The lowest level of charges 3 and −2 in a plane at R = 0.21, by local energies

In atomic units and in the 2D continuum, one electron has h = −∇²/2 − 3/r₁ + 2/r₂, with the two centres fixed 0.21 apart. Bound its lowest energy E.

Final and intermediate bounds are rounded outwards (lower ones down, upper ones up), with their coefficients and those of P rounded in the safe direction. Gaps come from the printed bounds.

1. One centre. Dropping 2/r₂ leaves an atom, whose lowest level here has n = 1/2: E ≥ −3²/(1/2) = −18.

2. Separation. Put ξ = (r₁ + r₂)/0.21, η = (r₂ − r₁)/0.21, x = (1 − η)/2 and ψ = (ξ + c)^σ·e^(βη − pξ)P(x), with σ = 0.21/(2p) − 1/2. Then hψ/ψ + 2p²/0.21² = (GP/P − f)/(2r₁r₂), where y = 1/(ξ + c),
f = σ[2pc + σ − 2(p(c² − 1) + c(σ − 1/2))y + (σ − 1)(c² − 1)y²] and GP = x(1 − x)(4(p² − β²)P + 4βP′ − P″) + (1 − 2x)((β − 1.05)P − (1/2)P′).
By Barta's inequality, P > 0 and GP ≥ P·max f prove that h is at least −2p²/R², with R the distance between the centres. P comes from the power series, and a polynomial is nonnegative on [0, 1] if its coefficients' running sums are.
At p = 0.456, σ = 0.21/0.912 − 1/2 ≈ −0.26974, and c = 1.7 gives f ≤ −0.3454 − 0.2409y + 0.6474y² ≤ −0.3454 for 0 < y ≤ 1/2.7.
With β = 0.425, P = 1 − 0.56x has GP + 0.3454P = 0.0004 + 0.00382x + 0.08157936x² + 0.06117664x³, with running sums 0.0004, 0.00422, 0.08579936, 0.146976.
So E ≥ −2·0.456²/0.21² ≥ −9.431.
At p = 0.445, σ = 0.21/0.89 − 1/2 ≈ −0.26404, and c = 1.71 gives f ≤ −0.3321 − 0.2377y + 0.6422y² ≤ −0.3321 for 0 < y ≤ 1/2.71.
With β = 0.325, P = 1 − 0.786x + 0.106x² − 0.016x³ has GP + 0.3321P = 0.0001 + 0.0026194x − 0.000053x² + 0.0076696x³ − 0.0058912x⁴ + 0.0059136x⁵, with running sums 0.0001, 0.0027194, 0.0026664, 0.010336, 0.0044448, 0.0103584.
So E ≥ −2·0.445²/0.21² = −7921/882 ≥ −8.981.

3. The reverse inequality. If GP ≤ fP everywhere, ψ is a trial state with energy at most −2p²/0.21². With c = 1.71, p = 0.431 gives f ≥ −0.31218 − 0.23799y + 0.61977y² ≥ −0.3351.
With β = 0.375, P = 1 − 0.6798x + 0.02071x² − 0.00845x³ − 0.00135x⁴ has GP + 0.3351P = −0.00002198x − 0.0000021402x² − 0.00000146756x³ − 0.00788829804x⁴ + 0.0075593624x⁵ + 0.0002437344x⁶, with running sums 0, −0.00002198, −0.0000241202, −0.00002558776, −0.0079138858, −0.0003545234, −0.000110789.
So E ≤ −2·0.431²/0.21² ≤ −8.424.

Result: −8.981 ≤ E ≤ −8.424. Relative to the trial state's total binding, 8.424, the gaps are 114% (one centre), 12.0% (P of degree 1) and 6.6% (P of degree 3). Numerical separation gives −8.747 (uncertified), 0.234 above the lower bound and 0.323 below the upper. At p = 0.445, the best functions of ξ and η would have max f ≈ −0.33962 and min GP/P ≈ −0.33040 (uncertified), where the proof has −0.3321 for both.
With the centres' own energy −6/0.21, the total lies between −37.553 and −36.995, at least 18.995 below the separated limit −18.

Second case. One electron has h = −∇²/2 − 3/r₁ + 2/r₂, with the two centres fixed 0.31 apart.

1. One centre. As in the last case.

2. Separation. Put ξ = (r₁ + r₂)/0.31, η = (r₂ − r₁)/0.31, x = (1 − η)/2 and ψ = (ξ + c)^σ·e^(βη − pξ)P(x), with σ = 0.31/(2p) − 1/2. Then hψ/ψ + 2p²/0.31² = (GP/P − f)/(2r₁r₂), where y = 1/(ξ + c),
f = σ[2pc + σ − 2(p(c² − 1) + c(σ − 1/2))y + (σ − 1)(c² − 1)y²] and GP = x(1 − x)(4(p² − β²)P + 4βP′ − P″) + (1 − 2x)((β − 1.55)P − (1/2)P′).
At p = 0.759, σ = 0.31/1.518 − 1/2 ≈ −0.29578, and c = 1.462 gives f ≤ −0.5689 − 0.1775y + 0.4360y² ≤ −0.5689 for 0 < y ≤ 1/2.462.
With β = 0.7, P = 1 − 0.57x has GP + 0.5689P = 0.0039 + 0.038551x + 0.08641132x² + 0.19626468x³, with running sums 0.0039, 0.042451, 0.12886232, 0.325127.
So E ≥ −2·0.759²/0.31² ≥ −11.9892.
At p = 0.746, σ = 0.31/1.492 − 1/2 ≈ −0.29223, and c = 1.47 gives f ≤ −0.5555 − 0.1744y + 0.4384y² ≤ −0.5542 for 0 < y ≤ 1/2.47.
With β = 0.6, P = 1 − 0.792x + 0.102x² − 0.021x³ has GP + 0.5542P = 0.0002 + 0.0007376x + 0.002101712x² + 0.075053016x³ + 0.014614128x⁴ + 0.016507344x⁵, with running sums 0.0002, 0.0009376, 0.003039312, 0.078092328, 0.092706456, 0.1092138.
So E ≥ −2·0.746²/0.31² ≥ −11.5821.

3. The reverse inequality. If GP ≤ fP everywhere, ψ is a trial state with energy at most −2p²/0.31². With c = 1.47, p = 0.731 gives f ≥ −0.53595 − 0.17836y + 0.43055y² ≥ −0.5545.
With β = 0.5, P = 1 − 0.991x + 0.252x² − 0.063x³ + 0.002x⁴ has GP + 0.5545P = −0.0005155x − 0.000117004x² − 0.006740608x³ − 0.06558586x⁴ + 0.06213386x⁵ − 0.002274888x⁶, with running sums 0, −0.0005155, −0.000632504, −0.007373112, −0.072958972, −0.010825112, −0.0131.
So E ≤ −2·0.731²/0.31² ≤ −11.1209.

Result: −11.5821 ≤ E ≤ −11.1209. Relative to the trial state's total binding, 11.1209, the gaps are 61.9% (one centre), 7.8% (P of degree 1) and 4.1% (P of degree 3). Numerical separation gives −11.3765 (uncertified). At p = 0.746, the best functions of ξ and η would have max f ≈ −0.55925 and min GP/P ≈ −0.54840 (uncertified), where the proof has −0.5542 for both.
With the centres' own energy −6/0.31, the total lies between −30.9370 and −30.4757, at least 12.4757 below the separated limit −18.

Third case. One electron has h = −∇²/2 − 3/r₁ + 2/r₂, with the two centres fixed 0.47 apart.

1. One centre. As in the last case.

2. Separation. Put ξ = (r₁ + r₂)/0.47, η = (r₂ − r₁)/0.47, x = (1 − η)/2 and ψ = (ξ + c)^σ·e^(βη − pξ)P(x), with σ = 0.47/(2p) − 1/2. Then hψ/ψ + 2p²/0.47² = (GP/P − f)/(2r₁r₂), where y = 1/(ξ + c),
f = σ[2pc + σ − 2(p(c² − 1) + c(σ − 1/2))y + (σ − 1)(c² − 1)y²] and GP = x(1 − x)(4(p² − β²)P + 4βP′ − P″) + (1 − 2x)((β − 2.35)P − (1/2)P′).
At p = 1.3, σ = 0.47/2.6 − 1/2 ≈ −0.31923, and c = 1.3 gives f ≤ −0.977 − 0.107y + 0.291y² ≤ −0.968 for 0 < y ≤ 1/2.3.
With β = 1.4, P = 1 has GP + 0.968P = 0.018 + 0.82x + 1.08x², with running sums 0.018, 0.838, 1.918.
So E ≥ −2·1.3²/0.47² ≥ −15.3011.
At p = 1.25, σ = 0.47/2.5 − 1/2 = −0.312, and c = 1.3 gives f ≤ −0.916 − 0.120y + 0.283y² ≤ −0.914 for 0 < y ≤ 1/2.3.
With β = 1.2, P = 1 − 0.5x has GP + 0.914P = 0.014 + 0.008x + 0.515x² + 0.245x³, with running sums 0.014, 0.022, 0.537, 0.782.
So E ≥ −2·1.25²/0.47² ≥ −14.1467.
At p = 1.234, σ = 0.47/2.468 − 1/2 ≈ −0.30956, and c = 1.301 gives f ≤ −0.8981 − 0.1229y + 0.2808y² ≤ −0.8981 for 0 < y ≤ 1/2.301.
With β = 1.2, P = 1 − 0.504x − 0.056x² has GP + 0.8981P = 0.0001 + 0.0027816x + 0.014646304x² + 0.557098752x³ + 0.018537344x⁴, with running sums 0.0001, 0.0028816, 0.017527904, 0.574626656, 0.593164.
So E ≥ −2·1.234²/0.47² ≥ −13.7869.
At p = 1.23, σ = 0.47/2.46 − 1/2 ≈ −0.30894, and c = 1.302 gives f ≤ −0.8940 − 0.1224y + 0.2812y² ≤ −0.894 for 0 < y ≤ 1/2.302.
With β = 1, P = 1 − 0.912x + 0.202x² − 0.054x³ has GP + 0.894P = 0.001472x − 0.0001712x² + 0.1055064x³ − 0.0230096x⁴ + 0.1107864x⁵, with running sums 0, 0.001472, 0.0013008, 0.1068072, 0.0837976, 0.194584.
So E ≥ −2·1.23²/0.47² ≥ −13.6977.

3. The reverse inequality. If GP ≤ fP everywhere, ψ is a trial state with energy at most −2p²/0.47². With c = 1.302, p = 1.22 gives f ≥ −0.88202 − 0.12483y + 0.27937y² ≥ −0.8960.
With β = 1, P = 1 − 0.908x + 0.1753x² − 0.0697x³ − 0.0175x⁴ has GP + 0.8960P = −0.000068x − 0.000305x² + 0.00018868x³ − 0.382477x⁴ + 0.33472792x⁵ + 0.034188x⁶, with running sums 0, −0.000068, −0.000373, −0.00018432, −0.38266132, −0.0479334, −0.0137454.
So E ≤ −2·1.22²/0.47² ≤ −13.4757.

Result: −13.6977 ≤ E ≤ −13.4757. Relative to the trial state's total binding, 13.4757, the gaps are 33.6% (one centre), 13.5% (P of degree 0), 5.0% (P of degree 1), 2.3% (P of degree 2) and 1.6% (P of degree 3). Numerical separation gives −13.6207 (uncertified). At p = 1.23, the best functions of ξ and η would have max f ≈ −0.89699 and min GP/P ≈ −0.89100 (uncertified), where the proof has −0.894 for both.
With the centres' own energy −6/0.47, the total lies between −26.4637 and −26.2416, at least 8.2416 below the separated limit −18.